Six-state clock model on the centred rectangular lattice, with J₁, J₂ and J₃

The infinite centred rectangular lattice consists of the integer points (x, y) with x + y even, with metric R² = x² + 2y². Each site has an angle φ that is a multiple of 60°, and H = Σ 2J cos(φᵢ − φⱼ), counting each pair once, with couplings labelled by symmetry class.

class | R² | example | pairs per site
1 | 3 | (0,0) to (1,1) | 2
2 | 4 | (0,0) to (2,0) | 1
3 | 8 | (0,0) to (0,2) | 1

Bound the ground-state energy per site, E₀, for (J₁, J₂, J₃) = (−4, 3, 1), (2, 1, 2), (−10, −7, 9), (4, −3, 3) and (4, 3, −1).

With spatial averages C = ⟨2cos(φᵢ − φⱼ)⟩, the energy per site is E = 2J₁C₁ + J₂C₂ + J₃C₃. An inequality that holds in every state of a small cluster can be averaged over all the cluster's symmetry images. That makes it a linear constraint on these moments in any configuration, periodic or not. Below, a, b, c, … are the values on a cluster's sites, in order, and brackets give the classes of their pairs. Each step adds a constraint that the last optimum violates, and minimizes E again. The steps were picked from a wider search, with the final certificate known.

For (−4, 3, 1), E = −8C₁ + 3C₂ + C₃. Term by term, E ≥ −24 at the moments (C₁, C₂, C₃) = (2, −2, −2).
On the triangle a (0,0), b (2,0), c (1,1) [ac, bc in class 1; ab in 2], with [ab] for 2cos(a − b), 2[ab] − 3[ac] − 3[bc] ≥ −8 in all 6³ states, so L₁ = 4 − 3C₁ + C₂ ≥ 0. It was −4 at the last optimum; now linear programming gives E ≥ −40/3 at (2/3, −2, −2).
On the sites of L₁, 2[ab] − [ac] − [bc] ≥ −4 in all 6³ states, so L₂ = 2 − C₁ + C₂ ≥ 0. It was −2/3; now E ≥ −13 at (1, −1, −2).
On the triangle a (0,0), b (1,1), c (0,2) [ab, bc in 1; ac in 3], −3[ab] + 2[ac] − 3[bc] ≥ −8 in all 6³ states, so L₃ = 4 − 3C₁ + C₃ ≥ 0. It was −1; now E ≥ −12 at (1, −1, −1).
On the rhombus a (1,−1), b (0,0), c (2,0), d (1,1) [ab, ac, bd, cd in 1; bc in 2; ad in 3], −3[ab] − 3[ac] + 2[ad] + 4[bc] − 3[bd] − 3[cd] ≥ −12 in all 6⁴ states, so L₄ = 6 − 6C₁ + 2C₂ + C₃ ≥ 0. It was −3; now E ≥ −9 at (1, −1, 2).
The certificate is E + 9 = (1/2)L₂ + (5/4)L₄ + (1/4)(2 − C₃), in which no term is negative. From above, a search of periodic cells suggests φ = 300° where x ≡ 0 mod 6; φ = 240° for 1; φ = 180° for 2; φ = 120° for 3; φ = 60° for 4; otherwise φ = 0° (6-site cell). Per cell 2cos(φᵢ − φⱼ) sums to 12 over 12, −6 over 6 and 12 over 6 pairs, which matches the optimum, so E₀ = −9.
Relative to the ordering energy (a uniformly random configuration’s energy minus this one’s), 9, the gap went 167%, 48%, 44%, 33%, 0, and dropping one constraint reopens it to 3.7% (L₂) or 33% (L₄). For general couplings the multipliers are (2J₁ + 3J₂)/2 on L₂, (−2J₁ − J₂)/4 on L₄ and (−2J₁ − J₂ − 4J₃)/4 on (2 − C₃). Varying J₂ alone, the proof holds for 8/3 ≤ J₂ ≤ 4. Below 8/3 the structure is beaten by φ = 0° everywhere, with moments (2, 2, 2). Above 4 it is beaten by φ = 300° where x − y ≡ 0 mod 4; otherwise φ = 120° (2-site cell), with moments (0, −2, −2).

For (2, 1, 2), E = 4C₁ + C₂ + 2C₃. With L₁ to L₄, E ≥ −14 at (−2, −2, −2).
On the sites of L₃, 3[ab] + 2[ac] + 3[bc] ≥ −8 in all 6³ states, so L₅ = 4 + 3C₁ + C₃ ≥ 0. It was −4; now E ≥ −26/3 at (−2/3, −2, −2).
On the sites of L₃, [ab] + 2[ac] + [bc] ≥ −4 in all 6³ states, so L₆ = 2 + C₁ + C₃ ≥ 0. It was −2/3; now E ≥ −8 at (−1, −2, −1).
On the sites of L₁, 2[ab] + [ac] + [bc] ≥ −4 in all 6³ states, so L₇ = 2 + C₁ + C₂ ≥ 0. It was −1; now E ≥ −7 at (−1, −1, −1).
On the sites of L₄, 3[ab] + 3[ac] + 2[ad] + 4[bc] + 3[bd] + 3[cd] ≥ −12 in all 6⁴ states, so L₈ = 6 + 6C₁ + 2C₂ + C₃ ≥ 0. It was −3; now E ≥ −6 at (0, −2, −2).
The certificate is E + 6 = L₆ + (1/2)L₈ + (1/2)(2 + C₃). Take φ = 300° where x − y ≡ 0 mod 4; otherwise φ = 120° (2-site cell). Per cell 2cos(φᵢ − φⱼ) sums to 0 over 4, −4 over 2 and −4 over 2 pairs, which matches the optimum, so E₀ = −6.
Relative to the ordering energy, 6, the gap went 133%, 44%, 33%, 17%, 0, and dropping one constraint reopens it to 11% (L₆) or 17% (L₈). As C₁ = L₆ − (2 + C₃), any configuration within ε of E₀ has −2ε ≤ C₁ ≤ ε.

For (−10, −7, 9), E = −20C₁ − 7C₂ + 9C₃. With L₁ to L₈, E ≥ −136/3 at (2/3, 2, −2).
On the sites of L₃, −[ab] + 2[ac] − [bc] ≥ −4 in all 6³ states, so L₉ = 2 − C₁ + C₃ ≥ 0. It was −2/3; now E ≥ −43 at (1, 2, −1).
The certificate is E + 43 = (11/2)L₃ + (7/2)L₉ + 7(2 − C₂). Take φ = 300° where y ≡ 0 mod 6; φ = 240° for 1; φ = 180° for 2; φ = 120° for 3; φ = 60° for 4; otherwise φ = 0° (6-site cell). Per cell 2cos(φᵢ − φⱼ) sums to 12 over 12, 12 over 6 and −6 over 6 pairs, which matches the optimum, so E₀ = −43.
Relative to the ordering energy, 43, the gap went 5.4%, 0, and dropping one constraint reopens it to 15% (L₃) or 5.4% (L₉). The simpler choice of φ = 0° everywhere has moments (2, 2, 2), so the certificate's nonzero term is L₉ = 2, and it lies (7/2)·2 = 7 above the lower bound.

For (4, −3, 3), E = 8C₁ − 3C₂ + 3C₃. With L₁ to L₉, E ≥ −17 at (−1, 2, −1).
The certificate is E + 17 = (5/2)L₅ + (1/2)L₆ + 3(2 − C₂). Take φ = 240° where y ≡ 0 mod 3; φ = 120° for 1; otherwise φ = 0° (3-site cell). Per cell 2cos(φᵢ − φⱼ) sums to −6 over 6, 6 over 3 and −3 over 3 pairs, which matches the optimum, so E₀ = −17.
Relative to the ordering energy, 17, dropping one constraint reopens the gap to 18% (L₅) or 2.0% (L₆). For general couplings the multipliers are (2J₁ − J₃)/2 on L₅, (3J₃ − 2J₁)/2 on L₆ and −J₂ on (2 − C₂). Varying J₃ alone, the proof holds for 8/3 ≤ J₃ ≤ 8. Below 8/3 the structure is beaten by φ = 300° where x ≡ 0 mod 2; otherwise φ = 120° (2-site cell), with moments (−2, 2, 2).

For (4, 3, −1), E = 8C₁ + 3C₂ − C₃. With L₁ to L₉, E ≥ −13 at (−1, −1, 2).
The certificate is E + 13 = (1/2)L₇ + (5/4)L₈ + (9/4)(2 − C₃). Take φ = 240° where x ≡ 0 mod 3; φ = 120° for 1; otherwise φ = 0° (3-site cell). Per cell 2cos(φᵢ − φⱼ) sums to −6 over 6, −3 over 3 and 6 over 3 pairs, which matches the optimum, so E₀ = −13.
Relative to the ordering energy, 13, dropping one constraint reopens the gap to 2.6% (L₇) or 38% (L₈). As C₂ = −1 + (3/2)L₇ − (1/4)L₈ − (1/4)(2 − C₃), any configuration within ε of E₀ has −1 − (1/5)ε ≤ C₂ ≤ −1 + 3ε.

The searches whose results were kept took 0.2 s.